# Turning a rounded numerical certificate into a proof: one Cu–Al σ bond and one empty orbital of CuAl at 3.25 Å

CuAl, with its nuclei 3.25 Å apart along z. We keep 2 electrons in 3 localized RHF/def2-TZVP orbitals, and freeze the other 40. Filled in the mean field: 1 = σ(Cu–Al). Empty: 2 = p(Al), 3 = σ*(Cu–Al).

H = Σ h_pq E_pq + ½ Σ (pq|rs) (E_pq E_rs − δ_qr E_ps), where E_pq = a†_p↑ a_q↑ + a†_p↓ a_q↓. It is defined by these rounded integrals, in units of 10 millihartree, with h_pq = h_qp and (pq|rs) = (qp|rs) = (rs|pq). Any others are zero.
h11 = −48, h22 = −36, h33 = −34, h13 = 1
(11|11) = 26, (11|22) = 21, (11|33) = 23, (22|22) = 31, (22|33) = 22, (33|33) = 24
(12|12) = 1, (13|13) = 6, (23|23) = 1
(11|13) = −1, (22|13) = −6, (33|13) = −1
(12|23) = −1

Proved bounds are rounded outwards, and the gaps between them come from the printed numbers. Means, estimates and other approximate numbers below are rounded one at a time, so a list of them can miss its exact total in the last digit, and one that shows as zero may just be small.

Let E be the lowest energy of 2 electrons with total spin 0. A numerical solver can find a sum of squares that nearly equals H − L, but its output is inexact, so it proves nothing as it stands. The aim is to repair it while giving up as little of L as possible. We keep very few digits here, so that the cost of each step shows.

## A trial state

H is small enough to diagonalize numerically, so we use the ground state and its energy to choose a short trial state, allowing up to nine configurations and 30 determinants in all. For an upper bound, mix these configurations, where |200⟩ means a†_1↑ a†_1↓ acting on the vacuum, and so on:
φ1 = |200⟩
φ2 = |002⟩
The determinant |200⟩ has the energy −2·48 + 26 = −70. By the Slater–Condon rules, the lower triangle of ⟨φi|H + 70|φj⟩ is
φ1: 0
φ2: 6, 26
Take ψ = 50 φ1 − 11 φ2. Then ⟨ψ|H + 70|ψ⟩ = −3454 and ⟨ψ|ψ⟩ = 2621, so E ≤ −70 − 3454/2621 ≤ −71.31.

## The solver's answer

Let e_pqrs = E_pq E_rs − δ_qr E_ps, n_p = E_pp and T_pq = E_pq + E_qp, with numbers in place of subscripts, as in e1123, let N count the electrons, and let S² be the square of their total spin. P_pp = a_p↓ a_p↑ and P_pq = a_q↓ a_p↑ + a_p↓ a_q↑ remove singlet pairs. R_pq = (√2 a_q↑ a_p↑, a_q↓ a_p↑ + a_q↑ a_p↓, √2 a_q↓ a_p↓) removes a triplet pair. S_pq = ½ a_p† σ a_q, with σ the Pauli matrices, is a spin vector. Products of vectors are summed over their components. We give the solver a small penalty, refined over three runs, that favours using fewer operators. The solver says that H − L ≈ Σ G_XY X†Y + Z, with L = −71.34, where
Z = (N − 2)(−35.7 + 12 n1 + 13.2 n2 + 10.4 n3 − 1.2 T13) − 1.3 S²
vanishes on the states in question. G should be positive semidefinite, which would make the first part a sum of squares. It has these blocks, shown by their lower triangles.

Block 1:
P11: 0.1
P22: 0.5, 2.6
P33: 0.4, 2, 1.5
P13: −0.1, −0.5, −0.3, 0.1

Block 2:
R13: 2.8

Block 3:
E12: 2.1
E21: 0.1, 0
E23: −0.1, 0, 0
E32: 1, 0, −0.1, 0.7

Block 4:
E13: 8.6
n2: −1.1, 0.1
E31: 1.9, −0.2, 0.4

Block 5:
S11: 0
S13: −0.5, 5.7
S22: −0.1, 0.8, 0.1
S31: 0.1, −1.2, −0.2, 0.3
S33: 0.1, −1, −0.1, 0.2, 0.2

Block 6:
S12: 9.8
S21: −0.3, 0
S23: 0.8, 0, 0.1
S32: 6.7, −0.2, 0.5, 4.6

## What is wrong with it

First, the identity isn't exact. To find the error ε = H − L − Z − Σ G X†Y, put everything in normal order, using
P_pr†P_qs = e_pqrs + e_psrq, halved for each P with two equal indices
R_pr†R_qs = e_pqrs − e_psrq
E_qp†E_rs = e_pqrs + δ_qr E_ps
S_qp†S_rs = ¾ δ_qr E_ps − ¼ e_pqrs − ½ e_psrq
An operator and its adjoint have the same mean in a real state, so we count them together. For example, here are a few coefficients in H, less those in Z and in each block that has them:
e1133: 23 − 23.05 − 0.1 − 2.8 + 3.05 = 0.1
e1212: 1 − 0.5 − 0.2 − 0.45 = −0.15
e1221: 1 − 1.3 − 2.1 − 0.1 + 2.45 = −0.05
e2233: 22 − 24.25 − 0.05 + 2.35 = 0.05
e2332: 1 − 1.3 − 0.7 − 0.1 + 1.175 = 0.075
Altogether,
ε = −0.06 + 0.05 E11 + 0.05 E13 + 0.1 E22 − 0.025 E33 − 0.025 e1111 + 0.1 e1133 − 0.15 e1212 − 0.05 e1221 − 0.05 e1223 + 0.1 e1232 − 0.2 e1333 + 0.05 e2233 − 0.05 e2323 + 0.075 e2332 + 0.025 e3333

Second, an optimal G has eigenvalues at zero, and rounding pushes some of them below it. The blocks' lowest eigenvalues, rounded down and checked exactly, are −0.075, 2.8, −0.021, −0.071, −0.076 and −0.032.

## The crudest repair

The mean of each E is at most 2 in size, and that of each e at most 4. Adding up the sizes of the coefficients gives ε ≥ −0.06 − 2·0.225 − 4·0.875 = −4.01. A block whose lowest eigenvalue is −η is at least −η Σ X†X, and each X†X is at most its largest eigenvalue:
block 1: Σ X†X ≤ 1 + 1 + 1 + 2 = 5
block 3: Σ X†X ≤ 2 + 2 + 2 + 2 = 8
block 4: Σ X†X ≤ 2 + 4 + 2 = 8
block 5: Σ X†X ≤ 0.75 + 1.5 + 0.75 + 1.5 + 0.75 = 5.25
block 6: Σ X†X ≤ 1.5 + 1.5 + 1.5 + 1.5 = 6
So E ≥ −71.34 − 4.01 − 5·0.075 − 8·0.021 − 8·0.071 − 5.25·0.076 − 6·0.032 = −77.052.

## Using the number of pairs

That allows every term of ε to be as bad as the limits of 2 and 4 permit, all at once, although its mean in ψ is only about −0.01. A better way is to treat ε like a Hamiltonian. For a fixed number of particles it is a constant plus a sum over pairs, with its one-particle part shared among each particle's partners. So it is at least that constant, plus the number of singlet pairs times the lowest singlet eigenvalue of that two-particle matrix, and the same for triplets. Here the electrons form 1 singlet and 0 triplet pairs, and the 4 holes 3 and 3. With the eigenvalues rounded down,
by electrons, ε ≥ −0.06 − 0.073 = −0.133
by holes, ε ≥ 0.74 − 3·0.339 − 3·0.186 = −0.835

The same method applies to the sum of the terms −η Σ X†X, whose mean in ψ is about −0.42. By electrons, it is at least −0.638. By holes, it is at least −0.659 − 3·0.232 + 3·0.078 = −1.121. So E ≥ −71.34 − 0.133 − 0.638 = −72.111.

## Letting the pair blocks absorb the errors

An error only matters in the directions where G is nearly zero. Elsewhere G can absorb it for nothing. The blocks of P and R are themselves a two-particle matrix for electrons, and those of their adjoints are one for holes. So add ε, and the terms −η Σ X†X of all the other blocks, to one of these before taking its lowest eigenvalues.
With blocks 1 and 2, by electrons, the sum is at least −0.06 − 0.406 = −0.466.
So E ≥ −71.34 − 0.466 = −71.806.

## Raising only the cheap diagonal entries

Adding η to every diagonal entry of a block costs η times the mean of Σ X†X. It may be cheaper to raise only the entries that its negative directions need, and among those to prefer an X†X with a small mean in ψ.
In block 3 the means are about 0.00, 1.91, 0.09 and 0.00. Adding 0.02 for E21, 0.04 for E23 and 0.02 for E32 makes it positive.
In block 4 the means are about 0.09, 0.00 and 1.91. Adding 0.21 for n2 and 0.04 for E31 makes it positive.
In block 5 the means are about 0.00, 0.07, 0.00, 1.43 and 0.00. Adding 0.09 for S11, 0.11 for S22 and 0.03 for S33 makes it positive.
In block 6 the means are about 0.00, 1.43, 0.07 and 0.00. Adding 0.02 for S21, 0.07 for S23 and 0.06 for S32 makes it positive.
With these in place of the terms in η, the sum by electrons is at least −0.06 − 0.411 = −0.471. So E ≥ −71.34 − 0.471 = −71.811.

## Writing out the squares instead

Another way to make a block positive is to write it as explicit squares. Complete the square on its largest diagonal entry, round the coefficients, and repeat until only rounding errors are left. Squares are positive however they are rounded, and what is left of the block joins ε.
block 3: 2.1|E12 + 0.05 E21 − 0.05 E23 + 0.48 E32|² + 0.22|E32 − 0.23 E21 − 0.23 E23|²
block 4: 8.6|E13 − 0.13 n2 + 0.22 E31|²
block 5: 5.7|S13 − 0.09 S11 + 0.14 S22 − 0.21 S31 − 0.18 S33|²
block 6: 9.8|S12 − 0.03 S21 + 0.08 S23 + 0.68 S32|²
With no terms in η, the sum by electrons is then at least −0.06 − 0.084 = −0.144. So E ≥ −71.34 − 0.144 = −71.484.

## What each repair costs

| repair | loss from L, in millihartree |
| --- | --- |
| adding up the sizes | 57.1 |
| counting pairs | 7.71 |
| absorbing the errors | 4.66 |
| raising only the cheap entries | 4.71 |
| writing out the squares | 1.44 |

## Result

So, rounding outwards, −71.49 ≤ E ≤ −71.31 is proved for this Hamiltonian. The window is 0.18 wide (about 1.8 millihartree). Diagonalizing in floating point gives E ≈ −71.34, which isn't part of the proof.

# The same method for 5 electrons in 4 orbitals of BH⁻ at 3.30 Å

BH⁻, with its nuclei 3.30 Å apart along z. We keep 5 electrons in 4 localized ROHF/cc-pVDZ orbitals of the doublet, and freeze the other 2. Filled in the mean field: 1 = s(B), 2 = s(H). Half filled: 3 = px(B). Empty: 4 = pz(B). Only the repulsion integrals that round to at least 20 millihartree in size are kept, and the mean field of the others is included in h.

H = Σ h_pq E_pq + ½ Σ (pq|rs) (E_pq E_rs − δ_qr E_ps), where E_pq = a†_p↑ a_q↑ + a†_p↓ a_q↓. It is defined by these rounded integrals, in millihartree, with h_pq = h_qp and (pq|rs) = (qp|rs) = (rs|pq). Any others are zero.
h11 = −1501, h22 = −989, h33 = −1236, h44 = −1256, h12 = −19, h14 = −56, h24 = −79
(11|11) = 458, (11|22) = 172, (11|33) = 430, (11|44) = 426, (22|22) = 451, (22|33) = 170, (22|44) = 223, (33|33) = 436, (33|44) = 391, (44|44) = 442
(13|13) = 90, (14|14) = 85, (24|24) = 46, (34|34) = 22
(11|24) = 63, (22|14) = 28, (22|24) = −84, (33|24) = 56, (44|24) = 51
(12|14) = 20

Let E be the lowest energy of 5 electrons with total spin 1/2.

## A trial state

H is small enough to diagonalize numerically, so we use the ground state and its energy to choose a short trial state, allowing up to nine configurations and 30 determinants in all. For an upper bound, mix these configurations, where |22↑0⟩ means a†_1↑ a†_1↓ a†_2↑ a†_2↓ a†_3↑ acting on the vacuum, and so on:
φ1 = |22↑0⟩
φ2 = |02↑2⟩
φ3 = |20↑2⟩
φ4 = |2↑↑↓⟩ − |2↓↑↑⟩
The determinant |22↑0⟩ has the energy −2·1501 − 2·989 − 1236 + 458 + 451 + 4·172 + 2·430 + 2·170 − 90 = −3509. By the Slater–Condon rules, the lower triangle of ⟨φi|H + 3509|φj⟩ is
φ1: 0
φ2: 85, 576
φ3: 46, 0, 723
φ4: 2, 40, −268, 368
Take ψ = 50 φ1 − 7 φ2 − 4 φ3 − 2 φ4. Then ⟨ψ|H + 3509|ψ⟩ = −40204 and ⟨ψ|ψ⟩ = 2573, so E ≤ −3509 − 40204/2573 ≤ −3524.6.

## The solver's answer

Here we let the solver use only the P and R and their adjoints. The solver says that H − L ≈ Σ G_XY X†Y + Z, with L = −3530.9, where
Z = (N − 5)(−203 + 102 n1 − 42 n2 + 202 n3 + 160 n4 − 9 T12 + 56 T24) + 14(S² − 0.75)
vanishes on the states in question. G should be positive semidefinite, which would make the first part a sum of squares. It has these blocks, shown by their lower triangles.

Block 1:
P11: 6
P22: 2, 1
P33: 1, 0, 0
P44: 27, 11, 3, 128
P12: 0, 0, 0, −2, 0
P24: −1, 0, 0, −5, 0, 0

Block 2:
P23: 0
P34: −1, 36

Block 3:
P11†: 270
P22†: −2, 555
P33†: 89, 0, 52
P44†: 58, 35, 19, 15
P12†: 10, 9, 0, 2, 67
P14†: 0, 0, 0, 0, 14, 135
P24†: 21, −140, 0, 0, 14, 5, 86

Block 4:
P13†: 118
P23†: 5, 15
P34†: 0, 1, 0

Block 5:
R12†: 53
R14†: −6, 36
R24†: −14, 5, 26

Block 6:
R13†: 15
R23†: 5, 1

## What is wrong with it

First, the identity isn't exact. To find the error ε = H − L − Z − Σ G X†Y, put everything in normal order, using
P_pr†P_qs = e_pqrs + e_psrq, halved for each P with two equal indices
R_pr†R_qs = e_pqrs − e_psrq
The adjoints of P and R give the same two-electron terms, along with one-electron terms and constants from their commutators. For example, here are a few coefficients in H, less those in Z and in each block that has them:
e1111: 229 − 91.5 − 3 − 135 = −0.5
e1122: 172 − 53 − 67 − 53 = −1
e1124: 126 − 112 − 28 + 12 = −2
e1331: 90 + 14 − 118 + 15 = 1
e2233: 170 − 153 − 15 − 1 = 1
Altogether,
ε = 6.4 + 1.5 E11 + 8 E12 − 1.5 E22 + 4 E24 − 2.5 E33 − 1.5 E44 − 0.5 e1111 − 2 e1112 − e1122 − 2 e1124 − 2 e1233 − 2 e1244 + e1331 + e2233 + 0.5 e3333

Second, an optimal G has eigenvalues at zero, and rounding pushes some of them below it. The blocks' lowest eigenvalues, rounded down and checked exactly, are −0.73, −0.03, −0.19, −0.07, 19.7 and −0.61.

## The crudest repair

Adding up the sizes of the coefficients gives ε ≥ 6.4 − 2·19 − 4·12 = −79.6. A block whose lowest eigenvalue is −η is at least −η Σ X†X, and each X†X is at most its largest eigenvalue:
block 1: Σ X†X ≤ 1 + 1 + 1 + 1 + 2 + 2 = 8
block 2: Σ X†X ≤ 2 + 2 = 4
block 3: Σ X†X ≤ 1 + 1 + 1 + 1 + 2 + 2 + 2 = 10
block 4: Σ X†X ≤ 2 + 2 + 2 = 6
block 6: Σ X†X ≤ 6 + 6 = 12
So E ≥ −3530.9 − 79.6 − 8·0.73 − 4·0.03 − 10·0.19 − 6·0.07 − 12·0.61 = −3626.1.

## Using the number of pairs

That allows every term of ε to be as bad as the limits of 2 and 4 permit, all at once, although its mean in ψ is only about −0.1. A better way is to treat ε like a Hamiltonian. Here the electrons form 4 singlet and 6 triplet pairs, and the 3 holes 1.5 and 1.5. With the eigenvalues rounded down,
by electrons, ε ≥ 6.4 − 4·2.51 − 6·1.25 = −11.14
by holes, ε ≥ −3.6 − 1.5·0.13 + 1.5·0.31 = −3.33

The same method applies to the sum of the terms −η Σ X†X, whose mean in ψ is about −3.3. By electrons, it is at least −9.64 − 4·1.07 + 6·0.41 = −11.46. By holes, it is at least −5.96 − 1.5·0.13 − 1.5·0.1 = −6.305. So E ≥ −3530.9 − 3.33 − 6.305 = −3540.535.

## Letting the pair blocks absorb the errors

The blocks of P and R are themselves a two-particle matrix for electrons, and those of their adjoints are one for holes. So add ε, and the terms −η Σ X†X of all the other blocks, to one of these before taking its lowest eigenvalues.
With blocks 1 and 2, by electrons, the sum is at least −3.24 − 4·2.32 − 6·0.84 = −17.56.
With blocks 3, 4, 5 and 6, by holes, the sum is at least −9.56 + 1.5·1.95 + 1.5·2.14 = −3.425.
So E ≥ −3530.9 − 3.425 = −3534.325.
We try the remaining repairs only by holes.

## Raising only the cheap diagonal entries

In block 1 the means are about 0.98, 0.99, 0.00, 0.03, 1.95 and 0.04. Adding 0.7 for P11, 0.7 for P22, 0.3 for P33, 0.5 for P12 and 1.7 for P24 makes it positive.
In block 2 the means are about 0.99 and 0.03. Adding 0.1 for P23 makes it positive.
With these in place of the terms in η, the sum by holes is at least −9.9 + 1.5·1.92 + 1.5·2.05 = −3.945. So E ≥ −3530.9 − 3.945 = −3534.845.

## Writing out the squares instead

block 1: 128|P44 + 0.21 P11 + 0.09 P22 + 0.02 P33 − 0.02 P12 − 0.04 P24|²
block 2: 36|P34 − 0.03 P23|²
With no terms in η, the sum by holes is then at least −3.9096 + 1.5·1.03 + 1.5·0.89 = −1.0296. So E ≥ −3530.9 − 1.0296 = −3531.9296.

## What each repair costs

| repair | loss from L, in millihartree |
| --- | --- |
| adding up the sizes | 95.2 |
| counting pairs | 9.63 |
| absorbing the errors | 3.43 |
| raising only the cheap entries | 3.94 |
| writing out the squares | 1.03 |

## Result

So, rounding outwards, −3532.0 ≤ E ≤ −3524.6 is proved for this Hamiltonian. The window is 7.4 millihartree wide. Diagonalizing in floating point gives E ≈ −3524.8, which isn't part of the proof.

# The same method for one C–O π bond and one C–O σ bond of serine

Serine (C₃H₇NO₃, SMILES OCC(N)C(=O)O, with its heavy atoms numbered from the left). Bond lengths in Å: C5–O6 1.20; C5–O7 1.33. We keep 4 electrons in 4 atom-centred combinations of RHF/6-31G orbitals, and freeze the other 52. They are 1 = sp(C5→O7), 2 = sp(O7→C5), 3 = p(C5), 4 = p(O6). Only the Coulomb integrals (pp|qq) and the larger exchange integrals (pq|pq) are kept, and the mean field of the others is included in h. Off-diagonal elements of h that are smaller than 30 millihartree are dropped.

H = Σ h_pq E_pq + ½ Σ (pq|rs) (E_pq E_rs − δ_qr E_ps), where E_pq = a†_p↑ a_q↑ + a†_p↓ a_q↓. It is defined by these rounded integrals, in units of 5 millihartree, with h_pq = h_qp and (pq|rs) = (qp|rs) = (rs|pq). Any others are zero.
h11 = −375, h22 = −435, h33 = −336, h44 = −341, h12 = −113, h34 = −37
(11|11) = 160, (11|22) = 111, (11|33) = 124, (11|44) = 74, (22|22) = 209, (22|33) = 86, (22|44) = 53, (33|33) = 127, (33|44) = 73, (44|44) = 160
(13|13) = 12

Let E be the lowest energy of 4 electrons with total spin 0.

## A trial state

H is small enough to diagonalize numerically, so we use the ground state and its energy to choose a short trial state, allowing up to nine configurations and 30 determinants in all. For an upper bound, mix these configurations, where |02↑↓⟩ means a†_2↑ a†_2↓ a†_3↑ a†_4↓ acting on the vacuum, and so on:
φ1 = |↑↓↑↓⟩ − |↑↓↓↑⟩ − |↓↑↑↓⟩ + |↓↑↓↑⟩
φ2 = |02↑↓⟩ − |02↓↑⟩
φ3 = |20↑↓⟩ − |20↓↑⟩
φ4 = |↑↓02⟩ − |↓↑02⟩
φ5 = |0202⟩
φ6 = |2002⟩
φ7 = |↑↓20⟩ − |↓↑20⟩
φ8 = |0220⟩
φ9 = |2020⟩
The determinant |↑↓↑↓⟩ has the energy −375 − 435 − 336 − 341 + 111 + 124 + 74 + 86 + 53 + 73 − 12 = −978. By the Slater–Condon rules, the lower triangle of ⟨φi|H + 978|φj⟩ is
φ1: 24
φ2: −452, −18
φ3: −452, 0, 336
φ4: −148, 0, 0, 22
φ5: 0, −74, 0, −226, 7
φ6: 0, 0, −74, −226, 0, 162
φ7: −148, 0, 0, 0, 0, 0, 284
φ8: 0, −74, 0, 0, 0, 0, −226, 116
φ9: 0, 0, −74, 0, 0, 0, −226, 0, 315
Take ψ = 75 φ1 + 89 φ2 + 47 φ3 + 87 φ4 + 100 φ5 + 55 φ6 + 29 φ7 + 36 φ8 + 18 φ9. Then ⟨ψ|H + 978|ψ⟩ = −18945778 and ⟨ψ|ψ⟩ = 74225, so E ≤ −978 − 18945778/74225 ≤ −1233.24.

## The solver's answer

Here we let the solver use only the P and R and their adjoints. The solver says that H − L ≈ Σ G_XY X†Y + Z, with L = −1235.57, where
Z = (N − 4)(−127.7 + 41.6 n1 + 11.5 n2 + 47.6 n3 + 11.3 n4 − 10.6 T12) + 28.2 S²
vanishes on the states in question. G should be positive semidefinite, which would make the first part a sum of squares. It has these blocks, shown by their lower triangles.

Block 1:
P11: 58.8
P22: 7.3, 55.9
P33: 10.9, −2.5, 71.7
P44: −1.9, 1.4, −16.5, 62.3
P12: −19.7, −31.9, −1.2, 0.1, 22.4
P34: −0.6, 0.1, −4.5, −32.3, −0.1, 19.3

Block 2:
P13: 26.4
P14: −1.2, 17.6
P23: −15.9, −0.3, 9.7
P24: −0.4, −13.6, 1, 10.6

Block 3:
R12: 21.9

Block 4:
P11†: 60.2
P22†: −7.3, 172.3
P33†: 1.1, 2.5, 2.4
P44†: 1.9, −1.4, 16.5, 117.3
P12†: 30.3, 42.5, 1.2, −0.1, 27.7
P34†: 0.6, −0.1, 4.5, 32.3, 0.1, 8.9

Block 5:
P13†: 18.1
P14†: 1.2, 14
P23†: 21.2, 0.3, 24.9
P24†: 0.4, 18.9, −1, 25.6

Block 6:
R13†: 4.4
R23†: 5.3, 6.4

Block 7:
R14†: 3.5
R24†: 5.3, 8

## What is wrong with it

First, the identity isn't exact.
For example, here are a few coefficients in H, less those in Z and in each block that has them:
e1111: 80 − 20.45 − 29.4 − 30.1 = 0.05
e1144: 74 − 38.8 − 17.6 − 14 − 3.5 = 0.1
e1331: 12 + 28.2 − 26.4 − 18.1 + 4.4 = 0.1
e2222: 104.5 + 9.65 − 27.95 − 86.15 = 0.05
e2244: 53 − 8.7 − 10.6 − 25.6 − 8 = 0.1
Altogether,
ε = 0.37 + 0.05 E11 − 0.2 E12 − 0.25 E22 + 0.05 E33 − 0.25 E44 + 0.05 e1111 + 0.1 e1144 + 0.1 e1331 + 0.1 e1441 + 0.05 e2222 + 0.1 e2244 + 0.05 e4444

Second, an optimal G has eigenvalues at zero, and rounding pushes some of them below it. The blocks' lowest eigenvalues, rounded down and checked exactly, are −0.032, 0.002, 21.9, −0.05, −0.015, 0.006 and −0.008.

## The crudest repair

Adding up the sizes of the coefficients gives ε ≥ 0.37 − 2·0.8 − 4·0.55 = −3.43. A block whose lowest eigenvalue is −η is at least −η Σ X†X, and each X†X is at most its largest eigenvalue:
block 1: Σ X†X ≤ 1 + 1 + 1 + 1 + 2 + 2 = 8
block 4: Σ X†X ≤ 1 + 1 + 1 + 1 + 2 + 2 = 8
block 5: Σ X†X ≤ 2 + 2 + 2 + 2 = 8
block 7: Σ X†X ≤ 6 + 6 = 12
So E ≥ −1235.57 − 3.43 − 8·0.032 − 8·0.05 − 8·0.015 − 12·0.008 = −1239.872.

## Using the number of pairs

That allows every term of ε to be as bad as the limits of 2 and 4 permit, all at once, although its mean in ψ is only about −0.12. A better way is to treat ε like a Hamiltonian. Here the electrons form 3 singlet and 3 triplet pairs, and the 4 holes 3 and 3. With the eigenvalues rounded down,
by electrons, ε ≥ 0.37 − 3·0.119 − 3·0.1 = −0.287
by holes, ε ≥ 0.27 − 3·0.102 − 3·0.142 = −0.462

The same method applies to the sum of the terms −η Σ X†X, whose mean in ψ is about −0.30. By electrons, it is at least −0.616 − 3·0.062 + 3·0.094 = −0.52. By holes, it is at least −0.256 − 3·0.122 + 3·0.026 = −0.544. So E ≥ −1235.57 − 0.287 − 0.52 = −1236.377.

## Letting the pair blocks absorb the errors

The blocks of P and R are themselves a two-particle matrix for electrons, and those of their adjoints are one for holes. So add ε, and the terms −η Σ X†X of all the other blocks, to one of these before taking its lowest eigenvalues.
With blocks 1, 2 and 3, by electrons, the sum is at least −0.246 − 3·0.115 − 3·0.006 = −0.609.
With blocks 4, 5, 6 and 7, by holes, the sum is at least 0.014 − 3·0.119 − 3·0.064 = −0.535.
So E ≥ −1235.57 − 0.535 = −1236.105.
We try the remaining repairs only by holes.

## Raising only the cheap diagonal entries

In block 1 the means are about 0.10, 0.37, 0.04, 0.38, 1.06 and 1.15. Adding 0.05 for P12 and 0.05 for P34 makes it positive.
With these in place of the terms in η, the sum by holes is at least 0.07 − 3·0.135 − 3·0.073 = −0.554. So E ≥ −1235.57 − 0.554 = −1236.124.

## Writing out the squares instead

block 1: 71.7|P33 + 0.15 P11 − 0.03 P22 − 0.23 P44 − 0.02 P12 − 0.06 P34|² + 58.5|P44 + 0.01 P11 + 0.02 P22 − 0.57 P34|² + 57.2|P11 + 0.13 P22 − 0.34 P12 + 0.01 P34|² + 54.8|P22 − 0.54 P12 + 0.01 P34|²
With no terms in η, the sum by holes is then at least −0.08994 − 3·0.932 − 3·0.052 = −3.04194. So E ≥ −1235.57 − 3.04194 = −1238.61194.

## What each repair costs

| repair | loss from L, in millihartree |
| --- | --- |
| adding up the sizes | 21.5 |
| counting pairs | 4.04 |
| absorbing the errors | 2.68 |
| raising only the cheap entries | 2.77 |
| writing out the squares | 15.2 |

## Result

So, rounding outwards, −1236.11 ≤ E ≤ −1233.24 is proved for this Hamiltonian. The window is 2.87 wide (about 14 millihartree). Diagonalizing in floating point gives E ≈ −1233.40, which isn't part of the proof.

# The same method for 4 electrons in 4 orbitals of serine with its C5–O6 bond stretched to 1.60 Å

Serine (C₃H₇NO₃, SMILES OCC(N)C(=O)O, with its heavy atoms numbered from the left), with its C5–O6 bond stretched from 1.20 to 1.60 Å. Bond lengths in Å: C5–O7 1.33. We keep 4 electrons in 4 atom-centred combinations of RHF/6-31G orbitals, and freeze the other 52. They are 1 = sp(C5→O7), 2 = sp(O7→C5), 3 = p(O6), 4 = p(C5). Only the Coulomb integrals (pp|qq) and the larger exchange integrals (pq|pq) are kept, and the mean field of the others is included in h. Off-diagonal elements of h that are smaller than 30 millihartree are dropped.

H = Σ h_pq E_pq + ½ Σ (pq|rs) (E_pq E_rs − δ_qr E_ps), where E_pq = a†_p↑ a_q↑ + a†_p↓ a_q↓. It is defined by these rounded integrals, in units of 5 millihartree, with h_pq = h_qp and (pq|rs) = (qp|rs) = (rs|pq). Any others are zero.
h11 = −341, h22 = −418, h33 = −319, h44 = −303, h12 = −111, h34 = −18
(11|11) = 158, (11|22) = 111, (11|33) = 59, (11|44) = 120, (22|22) = 210, (22|33) = 45, (22|44) = 89, (33|33) = 153, (33|44) = 59, (44|44) = 118
(14|14) = 10

Let E be the lowest energy of 4 electrons with total spin 0.

## A trial state

H is small enough to diagonalize numerically, so we use the ground state and its energy to choose a short trial state, allowing up to nine configurations and 30 determinants in all. For an upper bound, mix these configurations, where |↑↓20⟩ means a†_1↑ a†_2↓ a†_3↑ a†_3↓ acting on the vacuum, and so on:
φ1 = |↑↓20⟩ − |↓↑20⟩
φ2 = |0220⟩
φ3 = |2020⟩
φ4 = |↑↓↑↓⟩ − |↑↓↓↑⟩ − |↓↑↑↓⟩ + |↓↑↓↑⟩
φ5 = |02↑↓⟩ − |02↓↑⟩
φ6 = |20↑↓⟩ − |20↓↑⟩
φ7 = |↑↓02⟩ − |↓↑02⟩
φ8 = |0202⟩
φ9 = |2002⟩
The determinant |↑↓20⟩ has the energy −341 − 418 − 2·319 + 153 + 111 + 2·59 + 2·45 = −925. By the Slater–Condon rules, the lower triangle of ⟨φi|H + 925|φj⟩ is
φ1: 0
φ2: −222, −6
φ3: −222, 0, 152
φ4: −72, 0, 0, 88
φ5: 0, −36, 0, −444, 8
φ6: 0, 0, −36, −444, 0, 372
φ7: 0, 0, 0, −72, 0, 0, 394
φ8: 0, 0, 0, 0, −36, 0, −222, 167
φ9: 0, 0, 0, 0, 0, −36, −222, 0, 373
Take ψ = 86 φ1 + 100 φ2 + 55 φ3 + 45 φ4 + 54 φ5 + 27 φ6 + 8 φ7 + 9 φ8 + 5 φ9. Then ⟨ψ|H + 925|ψ⟩ = −9433976 and ⟨ψ|ψ⟩ = 43441, so E ≤ −925 − 9433976/43441 ≤ −1142.16.

## The solver's answer

Here we let the solver use only the P and R and their adjoints. The solver says that H − L ≈ Σ G_XY X†Y + Z, with L = −1144.61, where
Z = (N − 4)(−76.3 + 38.1 n1 + 9.4 n2 + 0.6 n3 + 49.2 n4 − 16.9 T12) + 18.4 S²
vanishes on the states in question. G should be positive semidefinite, which would make the first part a sum of squares. It has these blocks, shown by their lower triangles.

Block 1:
P11: 38.6
P22: 13.1, 38.4
P33: −0.6, 0.4, 18.8
P44: 9.3, −2.1, −3.8, 47.2
P12: −17, −23.7, 0.1, −0.9, 17
P34: −0.1, −0.1, −17.5, −0.4, −0.1, 16.6

Block 2:
P13: 11.6
P14: −0.8, 19.6
P23: −8.9, −0.3, 6.9
P24: −0.2, −10.6, 0.7, 5.8

Block 3:
R12: 27.2

Block 4:
P11†: 70.8
P22†: −13.1, 180.5
P33†: 0.6, −0.4, 160.7
P44†: 0.7, 2.1, 3.8, 0.1
P12†: 33.9, 40.7, −0.1, 0.9, 28.6
P34†: 0.1, 0.1, 17.5, 0.4, 0.1, 1.9

Block 5:
P13†: 12.4
P14†: 0.8, 15.6
P23†: 17.4, 0.3, 24.4
P24†: 0.2, 19, −0.7, 23.3

Block 6:
R13†: 5.5
R23†: 8.5, 12.9

Block 7:
R14†: 6.7
R24†: 8.5, 10.6

## What is wrong with it

First, the identity isn't exact.
For example, here are a few coefficients in H, less those in Z and in each block that has them:
e1122: 111 − 38.3 − 17 − 27.2 − 28.6 = −0.1
e1441: 10 + 18.4 − 19.6 − 15.6 + 6.7 = −0.1
e2222: 105 + 4.4 − 19.2 − 90.25 = −0.05
e2442: 18.4 − 5.8 − 23.3 + 10.6 = −0.1
e3333: 76.5 + 13.2 − 9.4 − 80.35 = −0.05
Altogether,
ε = 0.71 − 0.2 E11 + 0.6 E12 − 0.1 E33 − 0.1 E44 − 0.1 e1122 − 0.2 e1222 − 0.2 e1233 − 0.1 e1331 − 0.1 e1441 + 0.2 e1442 − 0.05 e2222 − 0.1 e2244 − 0.1 e2442 − 0.05 e3333 − 0.1 e3344 − 0.1 e3443 − 0.05 e4444

Second, an optimal G has eigenvalues at zero, and rounding pushes some of them below it. The blocks' lowest eigenvalues, rounded down and checked exactly, are −0.013, −0.015, 27.2, −0.059, −0.021, −0.071 and −0.071.

## The crudest repair

Adding up the sizes of the coefficients gives ε ≥ 0.71 − 2·1 − 4·1.45 = −7.09. A block whose lowest eigenvalue is −η is at least −η Σ X†X, and each X†X is at most its largest eigenvalue:
block 1: Σ X†X ≤ 1 + 1 + 1 + 1 + 2 + 2 = 8
block 2: Σ X†X ≤ 2 + 2 + 2 + 2 = 8
block 4: Σ X†X ≤ 1 + 1 + 1 + 1 + 2 + 2 = 8
block 5: Σ X†X ≤ 2 + 2 + 2 + 2 = 8
block 6: Σ X†X ≤ 6 + 6 = 12
block 7: Σ X†X ≤ 6 + 6 = 12
So E ≥ −1144.61 − 7.09 − 8·0.013 − 8·0.015 − 8·0.059 − 8·0.021 − 12·0.071 − 12·0.071 = −1154.268.

## Using the number of pairs

That allows every term of ε to be as bad as the limits of 2 and 4 permit, all at once, although its mean in ψ is only about 0.29. A better way is to treat ε like a Hamiltonian. Here the electrons form 3 singlet and 3 triplet pairs, and the 4 holes 3 and 3. With the eigenvalues rounded down,
by electrons, ε ≥ 0.71 − 3·0.418 − 3·0.167 = −1.045
by holes, ε ≥ −0.79 − 3·0.085 + 3·0.1 = −0.745

The same method applies to the sum of the terms −η Σ X†X, whose mean in ψ is about −0.71. By electrons, it is at least −2.344 + 3·0.246 + 3·0.248 = −0.862. By holes, it is at least −0.224 − 3·0.107 − 3·0.105 = −0.86. So E ≥ −1144.61 − 0.745 − 0.86 = −1146.215.

## Letting the pair blocks absorb the errors

The blocks of P and R are themselves a two-particle matrix for electrons, and those of their adjoints are one for holes. So add ε, and the terms −η Σ X†X of all the other blocks, to one of these before taking its lowest eigenvalues.
With blocks 1, 2 and 3, by electrons, the sum is at least −1.634 + 3·0.091 + 3·0.215 = −0.716.
With blocks 4, 5, 6 and 7, by holes, the sum is at least −1.014 − 3·0.072 + 3·0.137 = −0.819.
So E ≥ −1144.61 − 0.716 = −1145.326.
We try the remaining repairs only by electrons.

## Raising only the cheap diagonal entries

In block 4 the means are about 0.37, 0.10, 0.01, 0.64, 1.06 and 0.71. Adding 0.03 for P44†, 0.08 for P12† and 0.07 for P34† makes it positive.
In block 5 the means are about 0.23, 1.03, 0.13 and 0.61. Adding 0.04 for P13† makes it positive.
In block 6 the means are about 0.70 and 0.39. Adding 0.11 for R13† makes it positive.
In block 7 the means are about 3.09 and 1.82. Adding 0.19 for R24† makes it positive.
With these in place of the terms in η, the sum by electrons is at least −1.5 + 3·0.051 + 3·0.026 = −1.269. So E ≥ −1144.61 − 1.269 = −1145.879.

## Writing out the squares instead

block 4: 181|P22† − 0.07 P11† + 0.01 P44† + 0.23 P12†|² + 161|P33† + 0.02 P44† + 0.11 P34†|² + 69.9|P11† + 0.01 P44† + 0.53 P12†|²
block 5: 24.4|P23† + 0.71 P13† + 0.01 P14† − 0.03 P24†|² + 23.3|P24† + 0.03 P13† + 0.82 P14†|²
block 6: 12.9|R23† + 0.66 R13†|²
block 7: 10.6|R24† + 0.8 R14†|²
With no terms in η, the sum by electrons is then at least −2.62631 − 3·0.878 − 3·0.025 = −5.33531. So E ≥ −1144.61 − 5.33531 = −1149.94531.

## What each repair costs

| repair | loss from L, in millihartree |
| --- | --- |
| adding up the sizes | 48.3 |
| counting pairs | 8.03 |
| absorbing the errors | 3.58 |
| raising only the cheap entries | 6.34 |
| writing out the squares | 26.7 |

## Result

So, rounding outwards, −1145.33 ≤ E ≤ −1142.16 is proved for this Hamiltonian. The window is 3.17 wide (about 16 millihartree). Diagonalizing in floating point gives E ≈ −1142.26, which isn't part of the proof.